When does the tail 1/r³ + 1/r⁵ outside a hard core first bind in two dimensions, |m| = 1? Pointwise and averaged bounds

Take H = −∇² − g v(r) (ħ = 1, mass ½) in the continuum in two dimensions, with v(r) = 1/r³ + 1/r⁵ outside a hard core at r = 1, where the wavefunction vanishes. Bound states with |m| = 1 appear at g = g₁, g₂, …. Write the radial function at zero energy as f/r, and bound g₁ by iterating from f₀ = 1 − 1/r. Compare the start 1 − 1/r², and the case of |m| = 2.

Bounds are rounded outwards (lower ones down, upper ones up), and Temple's parameter ρ is rounded down. Errors and gaps come from the printed numbers.

Let h = Gf be the bounded solution of −h″ + h′/r = v f with h(1) = 0. G has a positive kernel and eigenvalues 1/gⱼ, so g₁ lies between the extremes of f/Gf for any positive f (Collatz–Wielandt). Put fₙ₊₁ = Gfₙ.

v f₀ = 1/r³ − 1/r⁴ + 1/r⁵ − 1/r⁶
f₁ = 7/30 − 1/(3r) + 1/(8r²) − 1/(15r³) + 1/(24r⁴)
f₀/f₁ has its minimum 1/(7/30) = 30/7 ≈ 4.2857 at r = ∞, and has its maximum, from the slopes, 1/(7/60) = 60/7 ≈ 8.5714 at r = 1. Indeed f₀ − (30/7)f₁ = z(1 − z)(12 − 3z + 5z²)/28 ≥ 0, with z = 1/r.
v f₁ = 7/(30r³) − 1/(3r⁴) + 43/(120r⁵) − 2/(5r⁶) + 1/(6r⁷) − 1/(15r⁸) + 1/(24r⁹)
f₂ = 3581/75600 − 7/(90r) + 1/(24r²) − 43/(1800r³) + 1/(60r⁴) − 1/(210r⁵) + 1/(720r⁶) − 1/(1512r⁷)
f₁/f₂ has its minimum (7/30)/(3581/75600) = 17640/3581 ≈ 4.9260 at r = ∞, and has its maximum, from the slopes, (7/60)/(739/37800) = 4410/739 ≈ 5.9675 at r = 1. Indeed f₁ − (17640/3581)f₂ = z(1 − z)(4280 − 2617z + 1767z² − 1708z³ + 308z⁴ − 280z⁵)/85944 ≥ 0, with z = 1/r.
v f₂ = 3581/(75600r³) − 7/(90r⁴) + 6731/(75600r⁵) − 61/(600r⁶) + 7/(120r⁷) − 361/(12600r⁸) + 13/(720r⁹) − 41/(7560r¹⁰) + 1/(720r¹¹) − 1/(1512r¹²)
f₃ = 452239/49896000 − 3581/(226800r) + 7/(720r²) − 6731/(1134000r³) + 61/(14400r⁴) − 1/(600r⁵) + 361/(604800r⁶) − 13/(45360r⁷) + 41/(604800r⁸) − 1/(71280r⁹) + 1/(181440r¹⁰)
f₂/f₃ has its minimum (3581/75600)/(452239/49896000) = 2363460/452239 ≈ 5.2261 at r = ∞, and has its maximum, from the slopes, (739/37800)/(174347/49896000) = 975480/174347 ≈ 5.5950 at r = 1. Then f₄ is found in the same way, but not written out.

G is symmetric, so aᵢ₊ⱼ = ∫₁^∞ v fᵢ fⱼ dr/r depends only on i + j, and each aₖ/aₖ₊₁ is a Rayleigh quotient above g₁.
a₀ = 1/3 − 1/2 + 2/5 − 1/3 + 1/7 = 3/70 ≈ 0.04285714
a₁ = 7/90 − 17/120 + 83/600 − 91/720 + 17/210 − 7/240 + 13/1080 − 1/240 = 583/75600 ≈ 0.007711640, a₀/a₁ = 3240/583 ≈ 5.557461
a₂ = 152101/108108000 ≈ 0.001406936, a₁/a₂ = 833690/152101 ≈ 5.481161
a₃ ≈ 0.00025785597, a₂/a₃ ≈ 5.456285
a₄ ≈ 0.000047333469, a₃/a₄ ≈ 5.447646

Temple's inequality needs a number ρ ≤ g₂. Here Tr G = ∫₁^∞ r v (1 − 1/r²) dr/2 = 2/5 = 0.4, so g₁ ≤ a₁/a₂ ≤ 5.482 gives g₂ ≥ 1/(2/5 − 1/5.482) ≥ 4.59, which is no use, being below g₁. Likewise Tr G² = 73/1800 ≈ 0.040556 gives g₂ ≥ 11.7. With ρ = 11.7, g₁ ≥ (ρaₖ₊₁ − aₖ)/(ρaₖ₊₂ − aₖ₊₁) if the numerator is positive, and k = 0 gives about 0.0473690/0.00874951. The row for fₙ gives the extremes of fₙ₋₁/fₙ, and then Temple's lower and Rayleigh's upper bound from the unrounded moments up to a₂ₙ, each pair with its relative gap.

iterate | least ratio | greatest | gap/g₁ | Temple | Rayleigh | gap/g₁
f₁ | 4.28 | 8.58 | 79% | 5.413 | 5.482 | 1.3%
f₂ | 4.92 | 5.97 | 19% | 5.4401 | 5.4477 | 0.14%
f₃ | 5.22 | 5.60 | 7.0% | 5.44246 | 5.44345 | 0.018%
f₄ | 5.356 | 5.494 | 2.5% | 5.442755 | 5.442886 | 0.0024%

A validated node count gives 5.4427993 < g₁ < 5.4427994, and g₂ ≈ 14.83. Measured from the middle of that interval, the last step divided the least ratio's error by 2.6 and Rayleigh's by 7.5. Knowing g₂ ≥ 14.8 would raise Temple's bound at f₂ to 5.44261, and cut its error from 0.050% to 0.0035%.

Starting instead from f₀ = 1 − 1/r²:
v f₀ = 1/r³ − 1/r⁷
f₁ = 32/105 − 1/(3r) + 1/(35r⁵)
f₀/f₁ has its minimum 1/(32/105) = 105/32 = 3.28125 at r = ∞, and has its maximum, from the slopes, 2/(4/21) = 21/2 = 10.5 at r = 1. Indeed f₀ − (105/32)f₁ = z(1 − z)(35 + 3z + 3z² + 3z³)/32 ≥ 0, with z = 1/r.
v f₁ = 32/(105r³) − 1/(3r⁴) + 32/(105r⁵) − 1/(3r⁶) + 1/(35r⁸) + 1/(35r¹⁰)
f₂ = 106/1575 − 32/(315r) + 1/(24r²) − 32/(1575r³) + 1/(72r⁴) − 1/(1680r⁶) − 1/(2800r⁸)
f₁/f₂ has its minimum (32/105)/(106/1575) = 240/53 ≈ 4.5283 at r = ∞, and has its maximum, from the slopes, (4/21)/(379/12600) = 2400/379 ≈ 6.3325 at r = 1. Indeed f₁ − (240/53)f₂ = z(1 − z)(705 − 345z + 167z² − 183z³ − 24z⁴ − 9z⁵ − 9z⁶)/5565 ≥ 0, with z = 1/r.
a₀ = 1/3 − 1/5 − 1/7 + 1/9 = 32/315 ≈ 0.1015873
a₁ = 32/315 − 1/12 − 32/735 + 19/420 − 1/420 = 31/1764 ≈ 0.01757370, a₀/a₁ = 896/155 ≈ 5.780645
a₂ = 74792/23648625 ≈ 0.003162636, a₁/a₂ = 1662375/299168 ≈ 5.556660
So a₁/a₂ gives g₁ ≤ 5.56, an error of 2.2% instead of 0.72%, and f₁/f₂ lies between 4.52 and 6.34, a gap of 33% instead of 19%.

For |m| = 2, the radial function is f/r², −h″ + 3h′/r = v f with h(1) = 0, and aᵢ₊ⱼ = ∫₁^∞ v fᵢ fⱼ dr/r³. From f₀ = 1 − 1/r:
v f₀ = 1/r³ − 1/r⁴ + 1/r⁵ − 1/r⁶
f₁ = 149/1120 − 1/(5r) + 1/(12r²) − 1/(21r³) + 1/(32r⁴)
f₀/f₁ has its minimum 1/(149/1120) = 1120/149 ≈ 7.5168 at r = ∞, and has its maximum, from the slopes, 1/(43/840) = 840/43 ≈ 19.535 at r = 1. Indeed f₀ − (1120/149)f₁ = 5z(1 − z)(45 − 11z + 21z²)/447 ≥ 0, with z = 1/r.
v f₁ = 149/(1120r³) − 1/(5r⁴) + 727/(3360r⁵) − 26/(105r⁶) + 11/(96r⁷) − 1/(21r⁸) + 1/(32r⁹)
f₂ = 85363/5821200 − 149/(5600r) + 1/(60r²) − 727/(70560r³) + 13/(1680r⁴) − 11/(4320r⁵) + 1/(1260r⁶) − 1/(2464r⁷)
f₁/f₂ has its minimum (149/1120)/(85363/5821200) = 1548855/170726 ≈ 9.0722 at r = ∞, and has its maximum, from the slopes, (43/840)/(2941/727650) = 148995/11764 ≈ 12.665 at r = 1. Indeed f₁ − (1548855/170726)f₂ = z(1 − z)(678279 − 434081z + 317454z² − 320946z³ + 57663z⁴ − 60345z⁵)/16389696 ≥ 0, with z = 1/r.
a₀ = 1/5 − 1/3 + 2/7 − 1/4 + 1/9 = 17/1260 ≈ 0.01349206
a₁ = 109363/93139200 ≈ 0.001174189, a₀/a₁ = 1256640/109363 ≈ 11.49054
a₂ ≈ 0.00010462424, a₁/a₂ ≈ 11.22291
a₃ ≈ 9.4065777×10⁻⁶, a₂/a₃ ≈ 11.12246
a₄ ≈ 8.4884716×10⁻⁷, a₃/a₄ ≈ 11.08159
Tr G² = 107/9800 ≈ 0.010918 and g₁ ≤ a₁/a₂ ≤ 11.23 allow ρ = 18.2. Temple's quotient at f₂ is about 0.0000665755/(6.04244×10⁻⁶), so the moments give 11.017 ≤ g₁ ≤ 11.082, while f₁/f₂ lies between 9.0 and 12.7. These gaps are 0.59% and 33% of the node count's g₁ ≈ 11.05.